²⁵Mg in the p1/2–s1/2–d5/2 shell model with a Gaussian force, spin 1/2

²⁵Mg is modelled as six protons and seven neutrons outside an inert ¹²C core, in the finite basis of the orbits 0p1/2, 1s1/2 and 0d5/2 at ε = 0, 3.1 and 3.9 MeV. They interact only through the force v exp(−r₁₂²/(0.8 b)²), for oscillator orbitals of length b, with v = −48, −32, 0 and 0 MeV in triplet-even, singlet-even, triplet-odd and singlet-odd states. Bound E, the lowest of the 284 levels with spin I = 1/2 and either parity.

After allowing for any numerical error, bounds are rounded outwards (lower ones down, upper ones up). Gaps come from the printed numbers, and each set of other percentages is rounded to sum to 100%, counting any unlisted rest.

Diagonal elements of the interaction V, in MeV:
p1/2–p1/2, J = 0, 1: −1.22, −2.45
p1/2–s1/2, J = 0, 1: −2.72, −1.81 (T = 0) and 0, −0.60 (T = 1)
p1/2–d5/2, J = 2, 3: −2.60, −2.02 (T = 0) and −0.03, −0.97 (T = 1)
s1/2–s1/2, J = 0, 1: −1.65, −2.47
s1/2–d5/2, J = 2, 3: −0.83, −2.08 (T = 0) and −0.83, 0 (T = 1)
d5/2–d5/2, J = 0…5: −1.87, −1.59, −0.57, −1.15, −0.30, −2.24
Between J = 0 pairs in p1/2, s1/2, d5/2, V ≈ [−1.22, −0.35, −1.24; −0.35, −1.65, −0.61; −1.24, −0.61, −1.87].

Average over all determinants of protons (p1/2)² (s1/2)² (d5/2)², neutrons (p1/2)² (s1/2)² (d5/2)³. Pair counts times means of the unrounded V, isospin 0 then 1, are 3·(−2.45036) + 3·(−1.22204) for p1/2–p1/2, 4·(−2.04049) + 12·(−0.45344) for p1/2–s1/2, 5·(−2.26107) + 15·(−0.58040) for p1/2–d5/2, 3·(−2.46963) + 3·(−1.64642) for s1/2–s1/2, 5·(−1.56218) + 15·(−0.34715) for s1/2–d5/2 and 3.5·(−1.78314) + 6.5·(−0.49318) for d5/2–d5/2. With Σε = 31.9, this centroid, taken without regard to spin, is −47.54.

H is the sum over 78 pairs of V + (ε₁ + ε₂)/12, whose lowest eigenvalues, with their (J, T), are at least −3.144 (1⁺, 0), −2.749 (0⁺, 1), −2.463 (0⁻, 0), −2.271 (2⁻, 0) and −2.034 (3⁺, 0). So E ≥ 78·(−3.144) ≥ −245.24. By Sasaki's bound one pair state holds at most (13 − 1)/2 = 6 pairs, so filling the multiplets gives E ≥ 18·(−3.144) + 18·(−2.749) + 6·(−2.463) + 30·(−2.271) + 6·(−2.034) ≥ −201.19.

Minimizing ⟨H⟩ over two-body density matrices that obey necessary conditions gives a lower bound. Coupled to good angular momentum, the matrix has 30 entries, with ⟨I²⟩ = 3/4 and ⟨T²⟩ ≥ 3/4. D, Q and G require ⟨O†O⟩ ≥ 0 for O = aa, a†a† and a†a, and T1 and T2 require ⟨O†O + OO†⟩ ≥ 0 for a†a†a† and a†a†a, in blocks labelled by the rank, parity and isospin of O. Where a row's optimum clearly violates a block not yet imposed, one is named.
conditions | blocks, largest size | E ≥ | gap | violated eigenvalue | time
D | 16, 3 | −186.36 | 3983% | G(1⁺, 0): −12 | 20 ms
DQ | 32, 3 | −78.72 | 817% | G(1⁺, 0): −2.0 | 30 ms
DG | 36, 3 | −58.55 | 224% | Q(3⁺, 0): −0.14 | 30 ms
DQG | 52, 3 | −56.94 | 176% | T2(5/2⁺, 1/2): −0.17 | 40 ms
+T1 | 75, 8 | −55.97 | 148% | T2(3/2⁺, 1/2): −0.093 | 80 ms
+T2 | 102, 24 | −54.36 | 101% | – | 0.2 s
From above, diagonalization in the better parity sector (1,568 states, 0.6 s) gives −50.94. So −54.36 ≤ E ≤ −50.94 MeV, with the lower bound from the +T2 row, whose own certificate isn't printed. Gaps to that upper bound are shares of 3.40 MeV, the trial state's gain below the centroid.

In the trial state, the DQG certificate's squares make up its gap of 6.00 MeV (G 70%, Q 30%). Of its 20 G blocks, these matter most. Listed, from unrounded values, are the lowest eigenvalue at the DQ optimum, the MeV lost if the block is dropped, its squares' value in the trial state, and the main transitions in its leading square.
block | eigenvalue | loss | value | transitions
(3⁺, 0) | −1.31 | 1.8 | 0.77 | 61% d5/2→d5/2, 28% d5/2→s1/2, 11% s1/2→d5/2
(1⁺, 1) | −0.89 | 1.0 | 2.13 | 46% s1/2→s1/2, 35% d5/2→d5/2, 19% p1/2→p1/2
(1⁺, 0) | −2.00 | 0.35 | 0.11 | 72% d5/2→d5/2, 21% s1/2→s1/2, 7% p1/2→p1/2
(3⁻, 0) | −0.66 | 0.28 | 0.17 | 94% d5/2→p1/2, 6% p1/2→d5/2
(3⁺, 1) | −0.17 | 0.26 | 0.71 | 44% d5/2→s1/2, 37% d5/2→d5/2, 19% s1/2→d5/2
(2⁺, 0) | −1.31 | 0.031 | 0.19 | 64% d5/2→s1/2, 36% s1/2→d5/2
(1⁻, 0) | −1.02 | 0.024 | 0.06 | 93% s1/2→p1/2, 7% p1/2→s1/2
(0⁺, 1) | −0.43 | 0.012 | 0.05 | 86% p1/2→p1/2, 13% d5/2→d5/2

The orbits' occupations (uncertified), and the number of pairs in the fullest J = 0 isotriplet:
optimum | p1/2 | s1/2 | d5/2 | pairs
DQ | 3.55 | 2.40 | 7.05 | 14.25
DQG | 3.92 | 2.86 | 6.23 | 3.60
+T1 | 3.86 | 3.40 | 5.73 | 3.60
+T2 | 3.93 | 3.50 | 5.57 | 3.11
diagonalization | 3.96 | 2.68 | 6.37 | 3.00

With ⟨H⟩ ≤ −50.94 added, the last rung proves that the lowest state has, on average, 3.15 to 4.00 nucleons in p1/2, 0.41 to 4.00 in s1/2 and 4.99 to 8.66 in d5/2.